Does a stack of four dielectric layers reflect at every angle up to 45°?

An infinite stack of period 1 has thicknesses d = 0.4, 0.2, 0.3 and 0.1 and permittivities ε = 2.5, 8, 2.5 and 10. Let ν be the period over the vacuum wavelength, and λ = (2πν)². Light that has angle θ in vacuum obeys −(p u′)′ = λ w u, with p = 1 and w = ε − sin²θ for TE waves, or p = 1/ε and w = 1 − sin²θ/ε for TM waves. The first gap runs from ν₁ to ν₂. Is any frequency in it for both polarizations and all θ ≤ 45°?

Bounds are rounded outwards (lower ones down, upper ones up). Percentages come from the printed numbers.

As θ grows w falls, so by min–max every edge rises, and only ν₂ at 0° and ν₁ at 45° matter. At 0° the two polarizations have the same bands, so start there with TE. The edges are the two lowest antiperiodic eigenvalues λⱼ = 1/xⱼ, and by Hadamard's theorem the period's transfer matrix has (2 + tr T)/4 = Π(1 − λxⱼ). A layer with r = d/p, m = wd and φ² = λrm multiplies (u, pu′) by [[cos φ, r sin φ/φ], [−λm sin φ/φ, cos φ]]. The running product T is a power series with exact rational coefficients, shown here cut short and rounded:

through layer | r | m | T₁₁ | T₁₂ | T₂₁ | T₂₂
1 | 0.4 | 1 | 1 − 0.2λ + 0.0066667λ² | 0.4 − 0.026667λ | −λ + 0.066667λ² | 1 − 0.2λ + 0.0066667λ²
2 | 0.2 | 1.6 | 1 − 0.56λ + 0.066933λ² | 0.6 − 0.14133λ | −2.6λ + 0.632λ² | 1 − λ + 0.11973λ²
3 | 0.3 | 0.75 | 1 − 1.4525λ + 0.35089λ² | 0.9 − 0.52008λ | −3.35λ + 1.3726λ² | 1 − 1.5625λ + 0.35722λ²
4 | 0.1 | 1 | 1 − 1.8375λ + 0.56678λ² | 1 − 0.723λ | −4.35λ + 3.0093λ² | 1 − 2.5125λ + 0.97084λ²

The full, unrounded product has
(2 + tr T)/4 ≈ 1 − 1.0875 λ + 0.384406 λ² − 0.0518068 λ³ + 0.00368844 λ⁴ − 0.000162618 λ⁵ + …

The xⱼ are the Green's operator's eigenvalues, all positive, and Newton's identities give its traces sₙ = Σ xⱼⁿ:
s₁ = Σr Σm/4 = 1×4.35/4 = 1.0875
s₂ ≈ 1.0875 s₁ − 0.384406 × 2 ≈ 0.413844
s₃ ≈ 1.0875 s₂ − 0.384406 s₁ + 0.0518068 × 3 ≈ 0.187434
s₄ ≈ 1.0875 s₃ − 0.384406 s₂ + 0.0518068 s₁ − 0.00368844 × 4 ≈ 0.0863365
s₅ ≈ 1.0875 s₄ − 0.384406 s₃ + 0.0518068 s₂ − 0.00368844 s₁ + 0.000162618 × 5 ≈ 0.0400820

Since x₁ ≤ s₁, ν₁ ≥ 0.152 (Lyapunov, Krein). The ratio sₙ/sₙ₋₁ bounds x₁ from below, being a weighted mean of the xⱼ. Likewise the roots of (s₃ − xs₂)(s₅ − xs₄) = (s₄ − xs₃)² are Ritz values, and bound x₁ and x₂ from below. From these s₂ to s₅, x² − 0.67738x + 0.098169 ≈ 0, so x₁ ≥ 0.46730 and x₂ ≥ 0.210. Each leaves less of s₅ for the other: x₁⁵ + x₂⁵ ≤ s₅, with x₂ ≤ x₁, gives x₁ ≤ 0.52445 and x₂ ≤ 0.447. The exact traces confirm all four. Without rounding, in terms of ν = 1/(2π√x), and ending at other traces, against a true gap of about 0.02124 (uncertified, from the roots of 2 + tr T):

last trace | ν₁ | ν₂ | share of the gap proved
1 | ≥ 0.152 | ≥ 0.215 | none
2 | [0.198, 0.258] | ≥ 0.235 | none
3 | [0.210, 0.237] | ≥ 0.236 | none
4 | [0.216, 0.235] | [0.237, 0.798] | 9.42%
5 | [0.219, 0.233] | [0.238, 0.348] | 23.5%
6 | [0.2249, 0.2295] | [0.242, 0.259] | 58.9%
7 | [0.22695, 0.22750] | [0.2474, 0.2495] | 93.7%
8 | [0.227183, 0.227235] | [0.24832, 0.24856] | 99.3%
9 | [0.2272050, 0.2272098] | [0.248429, 0.248456] | 99.9%

For TM at 45°:

through layer | r | m | T₁₁ | T₁₂ | T₂₁ | T₂₂
1 | 1 | 0.32 | 1 − 0.16λ + 0.0042667λ² | 1 − 0.053333λ | −0.32λ + 0.017067λ² | 1 − 0.16λ + 0.0042667λ²
2 | 1.6 | 0.1875 | 1 − 0.822λ + 0.084923λ² | 2.6 − 0.53933λ | −0.5075λ + 0.10444λ² | 1 − 0.4975λ + 0.051392λ²
3 | 0.75 | 0.24 | 1 − 1.2926λ + 0.25000λ² | 3.35 − 1.1690λ | −0.7475λ + 0.35460λ² | 1 − 1.2115λ + 0.24568λ²
4 | 1 | 0.095 | 1 − 2.0876λ + 0.67821λ² | 4.35 − 2.5554λ | −0.8425λ + 0.51441λ² | 1 − 1.5773λ + 0.41969λ²

The full, unrounded product has
(2 + tr T)/4 ≈ 1 − 0.91621875 λ + 0.2744750 λ² − 0.03170291 λ³ + 0.001940502 λ⁴ − 7.363620×10⁻⁵ λ⁵ + …

s₁ = Σr Σm/4 = 4.35×0.8425/4 = 0.91621875
s₂ ≈ 0.91621875 s₁ − 0.2744750 × 2 ≈ 0.2905068
s₃ ≈ 0.91621875 s₂ − 0.2744750 s₁ + 0.03170291 × 3 ≈ 0.1097974
s₄ ≈ 0.91621875 s₃ − 0.2744750 s₂ + 0.03170291 s₁ − 0.001940502 × 4 ≈ 0.04214638
s₅ ≈ 0.91621875 s₄ − 0.2744750 s₃ + 0.03170291 s₂ − 0.001940502 s₁ + 7.363620×10⁻⁵ × 5 ≈ 0.01627883

From these s₂ to s₅, x² − 0.539170x + 0.0587013 ≈ 0, so x₁ ≥ 0.38779 and x₂ ≥ 0.151. Then x₁ ≤ 0.43844 and x₂ ≤ 0.376. The exact traces confirm all four. Without rounding, in terms of ν = 1/(2π√x), and ending at other traces, against a true gap of about 0.019822:

last trace | ν₁ | ν₂ | share of the gap proved
1 | ≥ 0.166 | ≥ 0.235 | none
2 | [0.216, 0.283] | ≥ 0.257 | none
3 | [0.229, 0.259] | ≥ 0.258 | none
4 | [0.236, 0.257] | [0.259, 0.916] | 10.1%
5 | [0.240, 0.256] | [0.259, 0.410] | 15.1%
6 | [0.2459, 0.2528] | [0.262, 0.285] | 46.4%
7 | [0.24915, 0.25011] | [0.2679, 0.2710] | 89.7%
8 | [0.249566, 0.249662] | [0.26924, 0.26960] | 98.8%
9 | [0.2496067, 0.2496160] | [0.269411, 0.269452] | 99.9%

So ν₁ at 45° lies in [0.2496067, 0.2496160] for TM, and nine traces likewise put it in [0.23963, 0.23964] for TE, against [0.248429, 0.248456] for ν₂ at 0°. Hence the first gaps share no frequency, though those of TE alone do.